Moment hierarchy for the spin-1/2 Heisenberg model on a six-coordinated hexagonal net, J = (0.3, 1, −0.4)

Spins 1/2 sit on an infinite six-coordinated hexagonal net. Its 3D cell has six sites (A1 to A6), and A5(1,1,0) is A5 shifted by (1,1,0) cells. Each cell's 18 bonds form three symmetry classes:
class 1, J₁ = 0.3: A1–A3, A1–A6, A2–A4, A2–A5, A3–A6, A4–A5 (making triangles)
class 2, J₂ = 1: A1–A5(1,1,0), A1–A5(1,1,1), A2–A6(0,1,0), A2–A6(0,1,−1), A3–A4(−1,0,0), A3–A4(−1,0,1) (making chains)
class 3, J₃ = −0.4: A1–A2, A1–A4(0,0,1), A2–A3(0,0,−1), A3–A5, A4–A6, A5–A6(0,0,−1) (making chains)
H = Σ J Sᵢ·Sⱼ counts each bond once, with ħ = 1. Bound the ground-state energy per site, e.

Bounds and proved ranges are rounded outwards (lower ends down, upper ends up), and a tiny safety margin can shift even round values. Gaps and percentages come from the printed numbers.

Let c₁, c₂, c₃ be the means of ⟨S·S⟩ over each class. Then e = 0.3 c₁ + c₂ − 0.4 c₃. Adding angular momenta shows −c₃ ≥ −1/4 on a bond, 2c₂ ≥ −1 on a two-arm star (A1, A5(1,1,0), A5(1,1,1)) and c₁ + 2c₂ ≥ −5/4 on a three-arm star (A1, A3, A5(1,1,0), A5(1,1,1)). Multiplying by 0.4, 0.2 and 0.3 and summing gives e ≥ −0.6750.

Any state bounds e from above. These repeat a unit along the given cell vectors, perhaps with commuting or disjoint gates on top, so that interval arithmetic can evaluate them on the infinite lattice.
optimized unit | repeated by | e ≤
six unentangled spins | (1,0,0) (0,1,0) (0,0,1) | −0.3375 + 10⁻⁶
six spins with 18 commuting gates exp(−iθSᶻSᶻ), one a bond, in local axes | (1,0,0) (0,1,0) (0,0,1) | −0.4595
one 16-site and one 8-site cluster | (1,1,−2) (1,0,1) (0,1,1) | −0.4546
one 16-site and one 8-site cluster joined by three 4-site gates | (1,1,−2) (1,0,1) (0,1,1) | −0.4701

The matrix ⟨P†Q⟩ over any list of operators is positive semidefinite in every state. A ground state averaged over symmetries keeps its energy, so entries can be equated under translations and 12 point operations, and many vanish or coincide by spin symmetries and time reversal. Optimizing over the remaining entries, or moments, is a semidefinite program, whose dual certificate is verified in interval arithmetic. The list is centred on A1, with 1 included, and reach is the sum of an operator's sites' distances from the centre, in bonds. For example, with A1, A3, A5(1,1,0) as sites 0 to 2, the matrix's real part, summed over components, includes
P \ Q | S₀ | S₁ | S₂ | iS₀×S₁ | iS₀×S₂
S₀ | 3/4 | c₁ | c₂ | −c₁ | −c₂
S₁ | c₁ | 3/4 | ⟨S₁·S₂⟩ | c₁ | 0
S₂ | c₂ | ⟨S₁·S₂⟩ | 3/4 | 0 | c₂
iS₀×S₁ | −c₁ | c₁ | 0 | 3/8 − (1/2)c₁ | (1/2)⟨S₁·S₂⟩
iS₀×S₂ | −c₂ | 0 | c₂ | (1/2)⟨S₁·S₂⟩ | 3/8 − (1/2)c₂

rung | operators added (how many) | moments | e ≥ | relative gap to −0.4701 | uncertified c₁, c₂, c₃ | seconds
1 | Sᵢ to reach 1 (7) | 11 | −1.1626 | 147% | −0.38, −0.75, 0.75 | <0.1
2 | Sᵢ to reach 2 (31) | 69 | −1.0493 | 123% | −0.38, −0.72, 0.54 | <0.1
3 | Sᵢ·Sⱼ on bonds to reach 2 (7) | 71 | −0.6988 | 49% | −0.21, −0.56, 0.18 | <0.1
4 | Sᵢ×Sⱼ on bonds to reach 3 (35) | 376 | −0.5369 | 14% | −0.12, −0.45, 0.13 | <0.1
5 | rank-2 SᵢSⱼ on bonds to reach 2 (7) | 376 | −0.5369 | 14% | −0.12, −0.45, 0.13 | <0.1
6 | products of spins two steps apart to reach 2 (114) | 1390 | −0.5297 | 13% | −0.12, −0.45, 0.12 | 1
7 | three-spin products to reach 2 (60) | 1390 | −0.5261 | 12% | −0.12, −0.44, 0.12 | 2
8 | Sᵢ to reach 3 (95); Sᵢ·Sⱼ on bonds to reach 3 (35); Sᵢ×Sⱼ on bonds to reach 4 (50); rank-2 SᵢSⱼ on bonds to reach 3 (35); three-spin products to reach 3 (172) | 4452 | −0.5143 | 9.4% | −0.11, −0.44, 0.11 | 31
Rank 2 is the symmetric traceless part of the tensor product, and pairs two steps apart get all three products. Three-spin products live on connected triples, as Sᵢ(Sⱼ·Sₖ) and Sᵢ·(Sⱼ×Sₖ). The levels of a two-arm star require 2c₂ ≥ −1, but rungs 1, 2 and 3 have −1.50, −1.44 and −1.12. Rung 4 has −0.90.

Starting from rung 7's −0.5261, each group of operators is either dropped or extended by one shell, and the extensions' gains were used to choose rung 8:
operators | e ≥ if dropped | next reach (how many) | moments | e ≥ if extended
Sᵢ | −0.5429 | 3 (95) | 2532 | −0.5185
Sᵢ·Sⱼ on bonds | −0.5261 | 3 (35) | 1776 | −0.5258
Sᵢ×Sⱼ on bonds | −0.5416 | 4 (50) | 1832 | −0.5253
rank-2 SᵢSⱼ on bonds | −0.5261 | 3 (35) | 1776 | −0.5261
products of spins two steps apart | −0.5337 | 3 (204) | 2738 | −0.5246
three-spin products | −0.5297 | 3 (172) | 1776 | −0.5217
Dropping Sᵢ costs most, 0.0168 or 30% of that rung's gap. Of the extensions that were run, that of Sᵢ gains most, 0.0076 or 14% of that rung's gap. Adding Sᵢ·Sⱼ on bonds gained 0.3505 at first, but none of that is lost by dropping them now.

Rung 8 raises the −0.6750 worked out above to −0.5143, with a separate certificate that isn't printed. So −0.5143 ≤ e ≤ −0.4701, which is 0.1326 to 0.1768 below the unentangled state's −0.3375. Diagonalizing 18 sites with periods (1,1,−1) (1,0,1) (0,1,1) gives an uncertified −0.5192, which the lower bound rules out for the infinite lattice. Minimizing and maximizing a mean under rung 7 and e ≤ −0.4701 bounds it too.
symmetry-averaged mean | rung 8, uncertified | best trial state | proved range
c₁ | −0.111 | −0.070 | −0.228 to 0.104
c₂ | −0.438 | −0.424 | −0.473 to −0.329
c₃ | 0.108 | 0.063 | −0.056 to 0.217
S·S on A1–A4 (2 steps) | 0.049 | not run | −0.194 to 0.189
S·S on A1–A5 (2 steps) | −0.149 | not run | −0.357 to 0.206
S·S on A1–A2(1,0,0) (3 steps) | 0.102 | not run | ≥ −0.193
S·S on A1–A3(0,0,1) (3 steps) | −0.128 | not run | not run
S·S on A1–A4(0,0,−1) (4 steps) | −0.008 | not run | not run

At other values of the spin S, rung 7 and a state with commuting gates, its repeating unit and angles chosen afresh for each row, give these bounds, beside the rung's uncertified means, all divided by S²:
S | e/S² ≥ | e/S² ≤ | relative gap | c₁ | c₂ | c₃ | S·S on A1–A4
1 | −1.7248 | −1.5677 | 10% | −0.50 | −1.33 | 0.60 | 0.22
3/2 | −1.6074 | −1.4901 | 7.9% | −0.51 | −1.20 | 0.64 | 0.23
2 | −1.5515 | −1.4533 | 6.8% | −0.51 | −1.14 | 0.66 | 0.24
5/2 | −1.5190 | −1.4317 | 6.1% | −0.50 | −1.10 | 0.67 | 0.24
3 | −1.4977 | −1.4176 | 5.7% | −0.50 | −1.08 | 0.68 | 0.24